A dilute three-dimensional Bose gas with two repulsive steps

Spinless bosons fill space, with ħ = mass = 1 and a pair potential v(r) that is 100 up to r = 0.4, 9 up to r = 1 and 0 beyond. We bound the ground-state energy per particle, e, in the thermodynamic limit, at the densities n = 0.0002, n = 2×10⁻⁷, n = 5×10⁻¹⁰ and n = 2×10⁻¹⁶.

Bounds on e are rounded outwards (lower ones down, upper ones up), and the gaps between them come from the printed numbers. Each k² is rounded down.

Solve ∇²f = vf outwards, with sinh(κr)/r and cosh(κr)/r, κ = √v: κ = 10 gives f′/f = 7.507 at r = 0.4 and κ = 3 gives f′/f = 2.0896 at r = 1. Matching 1 − a/r gives the scattering length a = 2.0896/3.0896 = 0.6763. Energies marked * are in units of the dilute limit, 2πna. The mean field would give e* ≤ 7.307.

Dyson's lemma. If −∇²f + vf = k²f has f > 0 and f′ ≥ 0 up to R, then integrating along rays in the other particles' Voronoi cells gives H ≥ k²X/2, where X counts the particles with a neighbour within R. The others form a packing, so their share is at most √2/(nR³) (Hales), and e ≥ k²(1 − share)/2.

From above, take such an f with f′(b) just above 0, scaled to 1 from b on. Its product over pairs has e = (n/2)∫g(v − ½∇²ln f) (Jackson–Feenberg). The bracket is nonnegative, and as f ≤ 1 the pair distribution obeys g ≤ f²/(1 − h)², with h = n∫(1 − f²). So e ≤ e₂/(1 − h)², where e₂ = (n/2)∫(f′² + vf²).

Quantity | n = 0.0002 | n = 2×10⁻⁷ | n = 5×10⁻¹⁰ | n = 2×10⁻¹⁶
na³ | 0.0000619 | 6.19×10⁻⁸ | 1.55×10⁻¹⁰ | 6.19×10⁻¹⁷
R | 24 | 230 | 1900 | 260000
k² | 0.000154 | 1.67×10⁻⁷ | 2.96×10⁻¹⁰ | 1.15×10⁻¹⁶
packed share | 0.512 | 0.581 | 0.412 | 0.402
e* ≥ | 0.0442 | 0.0411 | 0.0409 | 0.0404
b | 8 | 80 | 600 | 80000
h | 0.02274 | 0.00219 | 0.000306 | 2.18×10⁻⁶
e₂* | 1.11101 | 1.0102 | 1.00135 | 1.0000
e* ≤ | 1.1634 | 1.0147 | 1.0020 | 1.0001

Cells (Lieb–Yngvason). In Neumann cells of side ℓ, keep a share η of the kinetic energy, with gap Δ = ηπ²/(2ℓ²), and turn the rest into UX, with U = (1 − η)k²/2. In the constant state |0⟩ of p particles, let q be the chance that a pair is within R, and q₀ ≤ 1 its value without walls. Then ⟨X⟩ ≥ x = p(q/q₀)(1 − (1 − q₀)^(p−1)), and counting pairs gives ⟨X²⟩/⟨X⟩ ≤ w = min(p, p(p − 1)q[2 + (p − 2)(4q₀ + (p − 3)q)]/x). Since X ≥ X|0⟩⟨0|X/⟨X⟩, the cell's energy Eₚ is at least the smaller root of E² − (Δ + Uw)E + ΔUx, and E₁ = 0. If Eₚ ≥ μp − c up to a p at which Eₚ ≥ μp, superadditivity extends that to all p, and e ≥ μ − c/(nℓ³). The tables show a few p, and their x, w and Eₚ* use unrounded inputs.

n = 0.0002: ℓ = 22, R = 9.1, k² = 0.00309 and η = 0.42 give Δ* = 5.04, U* = 1.05 and q = 0.1770. Take μ* = 0.2683.
p | 2 | 4 | 6
x | 0.3541 | 1.557 | 2.966
w | 2.000 | 4.000 | 6.000
Eₚ* | 0.2737 | 1.002 | 1.616
Eₚ* − μ*p | −0.2629 | −0.0712 | 0.0062
The worst of all p ≤ 6 is p = 1, so e* ≥ 0.2683 − 0.2683/2.1296, which certifies 0.142.

n = 2×10⁻⁷: ℓ = 270, R = 73, k² = 0.0000053 and η = 0.3 give Δ* = 23.9, U* = 2.18 and q = 0.05985. Take μ* = 0.5459.
p | 2 | 3 | 10 | 16
x | 0.1197 | 0.3443 | 3.908 | 8.403
w | 2.000 | 2.432 | 10.00 | 16.00
Eₚ* | 0.2227 | 0.6283 | 5.006 | 8.754
Eₚ* − μ*p | −0.8691 | −1.0094 | −0.453 | 0.0196
The worst of all p ≤ 16 is p = 3, so e* ≥ 0.5459 − 1.0094/3.9366, which certifies 0.289.

n = 5×10⁻¹⁰: ℓ = 2600, R = 410, k² = 2.95×10⁻⁸ and η = 0.2 give Δ* = 68.7, U* = 5.55 and q = 0.01367. Take μ* = 0.8989.
p | 2 | 4 | 8 | 16 | 24
x | 0.02733 | 0.1613 | 0.7285 | 2.928 | 6.325
w | 2.000 | 2.195 | 2.945 | 6.056 | 11.64
Eₚ* | 0.1309 | 0.7681 | 3.404 | 12.43 | 21.60
Eₚ* − μ*p | −1.6669 | −2.8275 | −3.7872 | −1.9524 | 0.0264
The worst of all p ≤ 24 is p = 8, so e* ≥ 0.8989 − 3.7872/8.788, which certifies 0.467.

n = 2×10⁻¹⁶: ℓ = 630000, R = 39000, k² = 3.42×10⁻¹⁴ and η = 0.055 give Δ* = 805, U* = 19.0 and q = 0.0009260. Take μ* = 1.577.
p | 2 | 25 | 50 | 119 | 188
x | 0.001852 | 0.5493 | 2.215 | 12.27 | 29.72
w | 2.000 | 2.589 | 4.383 | 15.92 | 37.90
Eₚ* | 0.03362 | 9.957 | 39.97 | 209.0 | 406.4
Eₚ* − μ*p | −3.12038 | −29.468 | −38.88 | 21.337 | 109.924
The worst of all p ≤ 188 is p = 50, so e* ≥ 1.577 − 38.88/50.0094, which certifies 0.799.

Result | n = 0.0002 | n = 2×10⁻⁷ | n = 5×10⁻¹⁰ | n = 2×10⁻¹⁶
e* ≥, cells reoptimized for Temple's Ux(Δ − Uw)/(Δ − Ux) | 0.111 | 0.254 | 0.446 | 0.797
best gap/upper bound | 88% | 72% | 53% | 20%